Bose–Hubbard model on the three-leg ladder at filling 1/2

Each site of the infinite three-leg ladder (A sites on the middle leg, B sites on the outer two) holds any number of bosons, n = b†b. An A site (1/3 of all) has 2 middle bonds and 2 rung bonds, and a B site has 2 outer bonds and 1 rung bond.
H = −Σ_middle K_ij − 3 Σ_outer K_ij − ½ Σ_rung K_ij + Σ u_i, with K_ij = b_i†b_j + h.c. and u = 4n(n − 1).
Bound e, the lowest energy per site at mean density ⟨n⟩ = 1/2.

Bounds and percentage ranges are rounded outwards (lower ends down, upper ends up), and the tail's coefficients down. Gaps and other percentages come from the printed numbers.

Anderson's bound writes H as a sum of overlapping cluster Hamiltonians h, each at least its lowest level. A chemical potential handles the density: replacing u by v = u + 3.1n shifts e by 1.55. Each h conserves N = Σ n, so small N can be diagonalized (levels at or near the minimum are rounded down, to certified floors). For the tail of large N, h is bounded by a sum of one-site floors, since ±K_ij ≤ n_i + n_j.
A middle bond has h = −K₁₂ + (1/3)(v₁ + v₂). On |1, 1⟩, |2, 0⟩ (symmetrized) it is [31/15, −2; −2, 71/15]. For N = 0…2 the lowest levels are 0, 0.033, 0.996. For whole n the floor is (4/3)n² − 1.3n ≥ 0 on each end, so h ≥ 0 for all N.
An outer bond has h = −3K₁₂ + (6/13)(v₁ + v₂). On |1, 1⟩, |2, 0⟩ (symmetrized) it is [186/65, −6; −6, 426/65]. For N = 0…2 the lowest levels are 0, −1.5693, −1.57. For whole n the floor is (24/13)n² − (222/65)n ≥ 2n − 232/65 on each end, so h ≥ 2N − 464/65, which is at least −1.1385 from N = 3 on.
A rung bond, from A to B, has h = −½K₁₂ + (1/6)v₁ + (1/13)v₂. On |0, 2⟩, |1, 1⟩, |2, 0⟩ it is [71/65, −½√2, 0; −½√2, 589/780, −½√2; 0, −½√2, 71/30]. For N = 0…2 the lowest levels are 0, −0.1415, 0.056. For whole n the floor is (2/3)n² − 0.65n ≥ 0.6n − 7/12 on A and (4/13)n² − (37/65)n ≥ 0.6n − 72/65 on B, so h ≥ 0.6N − 1.6911, which is at least 0.1089 from N = 3 on.
So e ≥ −1.55 + 1/3 × 0 + 2/3 × (−1.57) + 2/3 × (−0.1415) ≥ −2.691.

Trial states bound e from above. The best Gutzwiller product of one-site states that was found has probabilities P(0), P(1), … ≈ 0.453, 0.463, 0.080, 0.004, <0.001, … with |⟨b⟩| = 0.76 on B, and 0.779, 0.215, 0.006, <0.001, … with |⟨b⟩| = 0.46 on A. From its unrounded amplitudes, on-site energy 0.5172 and hopping −2.7098 give e ≤ −2.192. Products of clusters of 2 sites, holding 1/2 of the middle bonds and 1/2 of the outer bonds, give −2.232. Matrix-product states of bond dimension 2, 4, 8 and 12 give −2.250, −2.308, −2.319 and −2.320.

In the table, a cluster's bonds first have equal weights within a class, each with its share of its ends. Then each u, n and bond gets its own weight. The chemical potential is optimized for every entry. Sectors up to the listed N (lower for a row's smaller clusters) are certified one by one, on symmetric states, which hold the lowest level by Perron–Frobenius. A star is all the bonds at one site. A double star is a bond and every bond that touches it. 'With all neighbours' adds every adjacent site, and all bonds among them. Gaps from the reweighted bounds to −2.320 are relative to T = 2.75, the size of the hopping energy in the matrix-product state.
clusters | sites | N ≤ | states in the largest sector | e ≥ (equal) | e ≥ (reweighted) | gap | seconds
bonds | 2, 2, 2 | 24 | 25 | −2.691 | −2.669 | 13% | 0.2
4-rings | 4 | 6 | 44 | −2.580 | −2.580 | 9.5% | 0.05
stars | 5, 4 | 11 | 448 | −2.524 | −2.492 | 6.3% | 0.9
two 4-rings on one bond | 6, 6 | 9 | 1036 | −2.520 | −2.459 | 5.1% | 0.5
sections 2 sites long | 6 | 9 | 518 | −2.576 | −2.576 | 9.3% | 0.1
double stars | 8, 6, 7 | 17 | 58773 | −2.481 | −2.428 | 3.9% | 36
bonds with all neighbours | 8, 6, 7 | 14 | 30084 | −2.483 | −2.428 | 3.9% | 12
sections 3 sites long | 9 | 13 | 51744 | −2.454 | −2.450 | 4.7% | 7

For the bonds with all neighbours, leaving the weights of n, of u or of the bonds unoptimized gives −2.457, −2.469 or −2.473. With all weights free, also making equivalent sites agree on every P(n) up to n = 4 adds nothing visible. Thus −2.428 ≤ e ≤ −2.320, and the Gutzwiller bound is too high by 4.6% to 8.6% of T.

With the hopping scaled by s, using reweighted two 4-rings on one bond:
s | e ≥ | Gutzwiller e ≤ | its largest |⟨b⟩|
1/4 | −0.504 | −0.398 | 0.60
1/2 | −1.105 | −0.922 | 0.68
3/4 | −1.764 | −1.532 | 0.73
5/4 | −3.178 | −2.882 | 0.78
3/2 | −3.910 | −3.591 | 0.80
2 | −5.399 | −5.043 | 0.82
As e is concave in s, the true hopping energy at s = 1 is at least (−5.399 + 2.32)/1 = −3.079 and at most (−2.32 + 1.105)/0.5 = −2.43.